Spin-3/2 Ising model on the oblique lattice, with J₁, J₂, J₃, J₄, h and D

The infinite oblique lattice consists of the integer points (x, y), with metric R² = 3x² + 2xy + 4y². Each site has a doubled spin S = ±1 or ±3, and H = Σ J SᵢSⱼ + Σ D Sᵢ² − Σ h Sᵢ, counting each pair once, with couplings labelled by symmetry class.

class | R² | example | pairs per site
1 | 3 | (0,0) to (1,0) | 1
2 | 4 | (0,0) to (0,1) | 1
3 | 5 | (1,0) to (0,1) | 1
4 | 9 | (0,0) to (1,1) | 1

Bound the ground-state energy per site, E₀, for (J₁, J₂, J₃, J₄, h, D) = (3, 1, 1, 1, 29, 2), (4, 2, 1, 1, 7, 4), (12, 11, 4, −2, 107, 10) and (−5, 2, 1, 1, 5, −1).

With spatial averages M = ⟨S⟩, Q = ⟨S²⟩ and C = ⟨SᵢSⱼ⟩, the energy per site is E = J₁C₁ + J₂C₂ + J₃C₃ + J₄C₄ − hM + DQ. An inequality that holds in every state of a small cluster can be averaged over all the cluster's symmetry images. That makes it a linear constraint on these moments in any configuration, periodic or not. Below, a, b, c, … are the values on a cluster's sites, in order, and brackets give the classes of their pairs. Each step adds a constraint that the last optimum violates, and minimizes E again. The steps were picked from a wider search, with the final certificate known.

For (3, 1, 1, 1, 29, 2), E = −29M + 2Q + 3C₁ + C₂ + C₃ + C₄. Term by term, E ≥ −139 at the moments (M, Q, C₁, C₂, C₃, C₄) = (3, 1, −9, −9, −9, −9).
On the site a (0,0), ⟨(a−2)²⟩ = 4 − 4M + Q ≥ 1, as the sum is odd, so L₁ = 3 − 4M + Q ≥ 0. It was −8 at the last optimum; now linear programming gives E ≥ −123 at (3, 9, −9, −9, −9, −9).
On (0,0), (1,0) [in class 1], (a+b−3)² ≥ 1 gives L₂ = 4 − 6M + Q + C₁ ≥ 0. It was −14; now E ≥ −81 at (3, 9, 5, −9, −9, −9).
On (0,0), (1,1) [in class 4], (a+b−3)² ≥ 1 gives L₃ = 4 − 6M + Q + C₄ ≥ 0. It was −14; now E ≥ −67 at (3, 9, 5, −9, −9, 5).
On (1,0), (0,1) [in class 3], (a+b−3)² ≥ 1 gives L₄ = 4 − 6M + Q + C₃ ≥ 0. It was −14; now E ≥ −166/3 at (2/3, 9, −9, −9, −9, −9).
On the sites of L₂, (a+b−1)² ≥ 1 gives L₅ = −2M + Q + C₁ ≥ 0. It was −4/3; now E ≥ −55 at (1, 9, −7, −9, −7, −7).
On (0,0), (0,1) [in class 2], (a+b−3)² ≥ 1 gives L₆ = 4 − 6M + Q + C₂ ≥ 0. It was −2; now E ≥ −53 at (1, 9, −7, −7, −7, −7).
On the sites of L₂, −3a − 3b + ab ≥ −9 in all 4² states, so L₇ = 9 − 6M + C₁ ≥ 0. It was −4; now E ≥ −218/5 at (2/5, 37/5, −33/5, −9, −9, −9).
On the parallelogram a (0,0), b (1,0), c (0,1), d (1,1) [ab, cd in class 1; ac, bd in 2; bc in 3; ad in 4], ⟨(a+b+c+d−5)²⟩ = 25 − 40M + 4Q + 4C₁ + 4C₂ + 2C₃ + 2C₄ ≥ 1, so L₈ = 12 − 20M + 2Q + 2C₁ + 2C₂ + C₃ + C₄ ≥ 0. It was −152/5; now E ≥ −61/2 at (5/2, 9, 6, 2, 2, 2).
On the sites of L₈, ⟨(a+b+c+d−7)²⟩ = 49 − 56M + 4Q + 4C₁ + 4C₂ + 2C₃ + 2C₄ ≥ 1, so L₉ = 24 − 28M + 2Q + 2C₁ + 2C₂ + C₃ + C₄ ≥ 0. It was −8; now E ≥ −59/2 at (3/2, 5, 0, 4, 0, 0).
The certificate is E + 59/2 = (1/2)L₃ + (1/2)L₄ + 2L₇ + (3/8)L₈ + (1/8)L₉, in which no term is negative. From above, a search of periodic cells suggests S = −1 at (0,0); S = +1 at (0,1); otherwise S = +3, with periods (2,0), (0,2) (4-site cell). Per cell SᵢSⱼ sums to 0 over 4, 16 over 4, 0 over 4 and 0 over 4 pairs, which matches the optimum, so E₀ = −59/2.
Relative to the ordering energy (a uniformly random configuration’s energy minus this one’s), 10 + 59/2 = 79/2, the gap went 277%, 237%, 130%, 95%, 65%, 65%, 59%, 36%, 2.5%, 0, and dropping one constraint reopens it to 11% (L₃), 11% (L₄), 20% (L₇), 8.4% (L₈) or 2.5% (L₉). For general couplings the multipliers are D − J₃ − J₄ on L₂, (2J₄ − J₂)/2 on L₃, (2J₃ − J₂)/2 on L₄, J₁ − J₂ + J₃ + J₄ − D on L₇, (6J₁ + 2J₂ + 6J₃ + 6J₄ − h)/8 on L₈ and (2J₂ + h − 6J₁ − 6J₃ − 6J₄)/8 on L₉. Varying h alone, the proof holds for 28 ≤ h ≤ 32. Below 28 the structure is beaten by S = +3 where x ≡ 0 mod 2; otherwise S = −1 (2-site cell), with moments (1, 5, −3, 5, −3, −3). Above 32 it is beaten by S = +3 where x ≡ 0 mod 2; otherwise S = +1 (2-site cell), with moments (2, 5, 3, 5, 3, 3).

For (4, 2, 1, 1, 7, 4), E = −7M + 4Q + 4C₁ + 2C₂ + C₃ + C₄. With L₁ to L₉, E ≥ −39 at (−3, 1, −7, −9, −9, −9).
On the sites of L₂, (a+b+1)² ≥ 1 gives L₁₀ = 2M + Q + C₁ ≥ 0. It was −12; now E ≥ −21 at (−1, 1, 1, −9, −9, −9).
On (0,0), (1,0), (1,1) [ab in 1; bc in 2; ac in 4], (2a+2b+c−2)² ≥ 1 gives L₁₁ = 3 − 20M + 9Q + 8C₁ + 4C₂ + 4C₄ ≥ 0. It was −32; now E ≥ −87/5 at (−3/5, 9, −39/5, −9, −9, 3/5).
On (0,0), (1,0), (0,1) [ab in 1; ac in 2; bc in 3], (2a+2b+c−2)² ≥ 1 gives L₁₂ = 3 − 20M + 9Q + 8C₁ + 4C₂ + 4C₃ ≥ 0. It was −192/5; now E ≥ −11 at (−5/3, 9, −17/3, −9, −9, −9).
On the sites of L₁₁, (2a+2b+c)² ≥ 1 gives L₁₃ = −1 + 9Q + 8C₁ + 4C₂ + 4C₄ ≥ 0. It was −112/3; now E ≥ −27/5 at (1/5, 9, −39/5, −9, 23/5, 23/5).
On the sites of L₁₂, ab + ac + bc ≥ −9 in all 4³ states, so L₁₄ = 9 + C₁ + C₂ + C₃ ≥ 0. It was −16/5; now E ≥ −111/25 at (1/5, 177/25, −167/25, −9, 167/25, 167/25).
On the sites of L₁₂, 3a² + 3b² + 6ab + 2ac + 2bc ≥ 0 in all 4³ states, so L₁₅ = 3Q + 3C₁ + C₂ + C₃ ≥ 0. It was −28/25; now E ≥ −33/8 at (3/8, 15/2, −27/4, −9, 27/4, 27/4).
On the sites of L₈, ⟨(a+b+c+d−1)²⟩ = 1 − 8M + 4Q + 4C₁ + 4C₂ + 2C₃ + 2C₄ ≥ 1, so L₁₆ = −4M + 2Q + 2C₁ + 2C₂ + C₃ + C₄ ≥ 0. It was −9/2; now E ≥ 0 at (0, 1, −1, −5, 5, 5).
The certificate is E = (7/4)L₅ + (1/4)L₁₀ + L₁₆. Take S = −3 where x ≡ 0 mod 2; otherwise S = +3 (2-site cell). Per cell SᵢSⱼ sums to −18 over 2, 18 over 2, −18 over 2 and −18 over 2 pairs, and the moments are (0, 9, −9, 9, −9, −9), so E₀ = 0.
Relative to the ordering energy, 20, the gap went 195%, 105%, 87%, 55%, 27%, 22%, 21%, 0, and dropping one constraint reopens it to 13% (L₅), 0.95% (L₁₀) or 21% (L₁₆). The simpler choice of S = +1 everywhere has moments (1, 1, 1, 1, 1, 1), so the certificate's nonzero terms are L₁₀ = 4 and L₁₆ = 4, and it lies (1/4)·4 + 4 = 5 above the lower bound.

For (12, 11, 4, −2, 107, 10), E = −107M + 10Q + 12C₁ + 11C₂ + 4C₃ − 2C₄. With L₁ to L₁₆, E ≥ −2764/19 at (15/19, 139/19, −81/19, −125/19, 35/19, 9).
On the sites of L₃, (a−b+1)² ≥ 1 gives L₁₇ = Q − C₄ ≥ 0. It was −32/19; now E ≥ −144 at (1, 9, −3, −7, 1, 9).
On the sites of L₆, −3a − 3b + ab ≥ −9 in all 4² states, so L₁₈ = 9 − 6M + C₂ ≥ 0. It was −4; now E ≥ −891/7 at (6/7, 51/7, −27/7, −27/7, −9/7, 51/7).
On the sites of L₁₂, −10a − 7b − 7c + 2a² + b² + c² + 3ab + 3ac + 2bc ≥ −12 in all 4³ states, so L₁₉ = 12 − 24M + 4Q + 3C₁ + 3C₂ + 2C₃ ≥ 0. It was −36/7; now E ≥ −2028/17 at (9/17, 129/17, −99/17, −99/17, 45/17, 129/17).
On a cluster of 4 sites, optimized weights (not listed), checked on all 4⁴ states, give L₂₀ = 99 − 150M + 24Q + 21C₁ + 22C₂ + 12C₃ ≥ 0. It was −288/17; now E ≥ −116 at (1, 5, −3, −3, 5, 5).
The certificate is E + 116 = (65/12)L₇ + 2L₁₇ + (38/9)L₁₈ + (5/6)L₁₉ + (7/36)L₂₀. Take S = +3 where x + y ≡ 0 mod 2; otherwise S = −1 (2-site cell). Per cell SᵢSⱼ sums to −6 over 2, −6 over 2, 10 over 2 and 10 over 2 pairs, which matches the optimum, so E₀ = −116.
Relative to the ordering energy, 50 + 116 = 166, the gap went 18%, 17%, 6.8%, 2.0%, 0, and dropping one constraint reopens it to 13% (L₇), 4.8% (L₁₇), 10% (L₁₈), 1.2% (L₁₉) or 2.0% (L₂₀). For general couplings the multipliers are J₄ + D − 2J₃ on L₅, (6J₁ − 6J₂ + 4J₃ − 8J₄ + h − 8D)/12 on L₇, −J₄ on L₁₇, (6J₂ + 8J₄ + 2h + 8D − 12J₁ − 31J₃)/18 on L₁₈, (J₃ + 4J₄ + h + 4D − 6J₁ − 6J₂)/6 on L₁₉ and (6J₁ + 6J₂ + 2J₃ − 4J₄ − h − 4D)/36 on L₂₀. Varying h alone, the proof holds for 102 ≤ h ≤ 114.

For (−5, 2, 1, 1, 5, −1), E = −5M − Q − 5C₁ + 2C₂ + C₃ + C₄. With L₁ to L₂₀, E ≥ −90 at (0, 9, 9, −9, −9, −9).
The certificate is E + 90 = (5/6)L₁₈ + (9 − Q) + 5(9 − C₁) + (7/6)(9 + C₂) + (9 + C₃) + (9 + C₄). Take S = −3 where y ≡ 0 mod 2; otherwise S = +3 (2-site cell). Per cell SᵢSⱼ sums to 18 over 2, −18 over 2, −18 over 2 and −18 over 2 pairs, which matches the optimum, so E₀ = −90.
Relative to the ordering energy, −5 + 90 = 85, dropping one constraint reopens the gap to 0.88% (L₁₈). As M = −(1/6)L₁₈ + (1/6)(9 + C₂), any configuration within ε of E₀ has −(1/5)ε ≤ M ≤ (1/7)ε.

The searches whose results were kept took 0.6 s.